The best order of 5 unequal ions in a linear harmonic trap

5 classical particles move on the x axis: 3 of kind A (charge q = 1, trap energy 0.5x²), 1 of kind B (charge q = 4, trap energy 2x²) and 1 of kind C (charge q = 9, trap energy 4.5x²). A pair at distance r adds qq′/r. Find the order in the ground state, and enclose its energy E₀.

Bounds, including the cost of other orders, are rounded outwards (lower ones down, upper ones up), and the closest rival's energy down and its slack up. Percentages come from the printed bounds.

Clusters first. Write each trap energy as kx²/2. The k total 16, so Lagrange's identity bounds the trap energy below by Σ_pairs kk′r²/32, and each pair can be minimized alone.
pair | number | energy | best r | minimum
AA | 3 | (1/32)r² + 1/r | 2.52 | 0.5953
AB | 3 | (1/8)r² + 4/r | 2.52 | 2.3811
AC | 3 | (9/32)r² + 9/r | 2.52 | 5.3575
BC | 1 | (9/8)r² + 36/r | 2.52 | 21.4299
So E₀ ≥ 46.43. The sum of a triple's three such pair energies has the minimum (certified as below) AAA 1.992 (×1), ABA 5.676 (×3), ACA 11.667 (×3), ACB 30.425 (×3). Each pair lies in 3 triples, and dividing the total by 3 gives E₀ ≥ 48.43. The 5 clusters of 4, divided by 3, give 50.86.

In a fixed order each pair energy is convex in x′ − x, so it lies above its tangent at trial positions, a constant force qq′/r². The particles then decouple. With G the net force on one from the others, minimizing kx²/2 − Gx gives E ≥ E_trial − Σ (kx − G)²/(2k) for that whole order. Take AACBA at −3, −2.2, −0.5, 1.6, 3. For each later particle, a row gives the distance, the pair energy and the force on that particle.
A₁ | 0.8, 1.25, 1.563 | 2.5, 3.6, 1.44 | 4.6, 0.87, 0.189 | 6, 0.167, 0.028
A₂ | 1.7, 5.294, 3.114 | 3.8, 1.053, 0.277 | 5.2, 0.192, 0.037
C₃ | 2.1, 17.143, 8.163 | 3.5, 2.571, 0.735
B₄ | 1.4, 2.857, 2.041
particle | G | kx | slack
A₁ | −3.22 | −3 | 0.024
A₂ | −1.865 | −2.2 | 0.056
C₃ | −4.344 | −4.5 | 0.0014
B₄ | 6.588 | 6.4 | 0.0044
A₅ | 2.841 | 3 | 0.013
The rows' pair energies sum to 5.887 + 6.539 + 19.714 + 2.857, and the trap adds 17.665. The minimum for AACBA is therefore in [52.563, 52.662].

trial for AACBA | lower | upper | gap/E₀
equal spacing 1.5 from −3.2, matched to the equilibrium | 34 | 56 | 42%
equilibrium rounded to 0.1 | 52.563 | 52.662 | 0.19%
equilibrium rounded to 0.01 | 52.64795 | 52.64833 | 0.00072%
equilibrium rounded to 0.001 | 52.6482307 | 52.6482380 | 1.4×10⁻⁵%
Measured from the final upper bound, the cluster bounds leave 12%, 8.0% and 3.4%.

The closest rival, AAACB, taken at −3.2, −2.4, −1.7, −0.1, 2.1, has the unbalanced forces 0.1141, 0.0228, 0.3926, −0.3845, −0.345, so it can't go below its energy less its slack, 53.156 − 0.107 = 53.049. Certifying all 10 orders (up to reflection) at their equilibria, in interval arithmetic, took 0.01 s.
rank | order | spacings | E, at least
1 | AACBA | 0.85, 1.67, 2.10, 1.36 | 52.6482360
2 | AAACB | 0.79, 0.71, 1.54, 2.18 | 53.134
3 | AABCA | 0.81, 1.16, 2.05, 1.92 | 53.151
4 | AACAB | 0.85, 1.67, 1.51, 1.14 | 53.247
5 | ABACA | 1.33, 1.08, 1.48, 1.91 | 53.384
6 | ACAAB | 1.91, 1.42, 0.62, 1.05 | 54.24
7 | AABAC | 0.80, 1.13, 1.05, 1.46 | 54.63
8 | AAABC | 0.76, 0.67, 1.05, 2.02 | 54.65
9 | ABAAC | 1.31, 1.01, 0.61, 1.41 | 55.13
10 | BAAAC | 1.01, 0.57, 0.58, 1.38 | 56.13
The first equilibrium's energy is at most 52.6482361. So 52.6482360 ≤ E₀ ≤ 52.6482361, and the ground state is AACBA. Any inequivalent order costs at least 0.48 more, about 0.91% of E₀.